A one-dimensional mixture of three Bose gases with contact repulsion

Spinless particles fill an infinite line, with ħ = 1, total density 1 and pair potentials λc δ(x − x′). We bound the ground-state energy per particle, E, at λ = 0.02, 0.1, 0.5 and 5.

Species | Density | Mass | c with A | c with B | c with C
A (boson) | 0.3 | 1 | 4 | 1 | 0
B (boson) | 0.2 | 2 | 1 | 4 | 4
C (boson) | 0.5 | 1.25 | 0 | 4 | 4

Bounds on E and e(γ) are rounded outwards (lower ones down, upper ones up). Gaps come from the printed numbers.

A Lieb–Liniger gas of density n, inverse mass μ and coupling g has the energy density μn³e(γ)/2, with γ = g/(μn). Here e rises from γ at weak coupling to π²/3, and is enclosed from its integral equation, at the unrounded γ. The lowest state of any symmetry is bosonic, so this is a lower bound for any set of species that share μ and g. Split H into such pieces, where the μ's of those that hold a species add to at most its 1/mass, and the g's of those that hold a pair to at most its λc. The pieces' energies add to a lower bound.

λ | Piece | n | μ | g | γ | e(γ) ≥ | Energy
0.02 | BC | 0.7 | 0.5 | 0.08 | 0.229 | 0.1855 | 0.015907
0.02 | A | 0.3 | 1 | 0.08 | 0.267 | 0.2128 | 0.002873
So E ≥ 0.01878. Unused coupling: AB 0.02.
0.1 | AB | 0.5 | 0.013 | 0.019 | 2.92 | 1.331 | 0.00108
0.1 | BC | 0.7 | 0.487 | 0.381 | 1.12 | 0.6954 | 0.05808
0.1 | A | 0.3 | 0.987 | 0.381 | 1.29 | 0.7720 | 0.01029
0.1 | C | 0.5 | 0.313 | 0.019 | 0.121 | 0.1044 | 0.00204
So E ≥ 0.0714. Unused coupling: AB 0.081, BC 0.019.
0.5 | BC | 0.7 | 0.5 | 1.7 | 4.86 | 1.7448 | 0.14962
0.5 | A | 0.3 | 1 | 2 | 6.67 | 2.0035 | 0.02705
0.5 | C | 0.5 | 0.3 | 0.3 | 2.00 | 1.0503 | 0.01969
So E ≥ 0.1963. Unused coupling: AB 0.5, BB 0.3, BC 0.3.
5 | BC | 0.7 | 0.5 | 15.5 | 44.3 | 3.012 | 0.2583
5 | A | 0.3 | 1 | 20 | 66.7 | 3.101 | 0.0419
5 | C | 0.5 | 0.3 | 4.5 | 30.0 | 2.893 | 0.0542
So E ≥ 0.354. Unused coupling: AB 5, BB 4.5, BC 4.5.

From above, a group of species shares one Lieb–Liniger wavefunction, with μ averaged over its particles and g over its pairs. Groups that overlap are independent, and add the mean field λc n n′ for each two of their species. Separate domains divide the line; n is then the density inside one, and its energy is weighted by its share.

λ | Group | Domain (share) | n | μ | g | γ | e(γ) ≤ | Energy
0.02 | A | 1 (0.75) | 0.4 | 1 | 0.08 | 0.200 | 0.16463 | 0.003951
0.02 | C | 1 (0.75) | 2/3 | 0.8 | 0.08 | 0.150 | 0.12681 | 0.011272
0.02 | B | 2 (0.25) | 0.8 | 0.5 | 0.08 | 0.200 | 0.16463 | 0.005268
So E ≤ 0.02050.
0.1 | A | 1 (0.75) | 0.4 | 1 | 0.4 | 1.00 | 0.6393 | 0.01534
0.1 | C | 1 (0.75) | 2/3 | 0.8 | 0.4 | 0.750 | 0.5103 | 0.04536
0.1 | B | 2 (0.25) | 0.8 | 0.5 | 0.4 | 1.00 | 0.6393 | 0.02046
So E ≤ 0.0812.
0.5 | A | 1 (0.75) | 0.4 | 1 | 2 | 5.00 | 1.76896 | 0.042455
0.5 | C | 1 (0.75) | 2/3 | 0.8 | 2 | 3.75 | 1.53151 | 0.136134
0.5 | B | 2 (0.25) | 0.8 | 0.5 | 2 | 5.00 | 1.76896 | 0.056607
So E ≤ 0.2352.
5 | A | 1 (0.76) | 15/38 | 1 | 20 | 50.7 | 3.046 | 0.0712
5 | C | 1 (0.76) | 25/38 | 0.8 | 20 | 38.0 | 2.971 | 0.2572
5 | B | 2 (0.24) | 5/6 | 0.5 | 20 | 48.0 | 3.033 | 0.1053
So E ≤ 0.434.

Method | λ = 0.02 | λ = 0.1 | λ = 0.5 | λ = 5
E ≥, pieces of one species (0.03 s per λ) | 0.01217 | 0.0458 | 0.1209 | 0.200
E ≥, pieces of up to two species (0.05 s) | 0.01878 | 0.0714 | 0.1963 | 0.354
E ≥, pieces of up to three species (0.05 s) | 0.01878 | 0.0714 | 0.1963 | 0.354
E ≤, all independent | 0.02138 | 0.0919 | 0.3510 | 2.501
E ≤, one group | 0.02194 | 0.0959 | 0.3491 | 1.033
E ≤, all apart | 0.03480 | 0.1455 | 0.4786 | 1.111
E ≤, best grouping | 0.02050 | 0.0812 | 0.2352 | 0.434
best gap/upper bound | 8.4% | 12% | 17% | 18%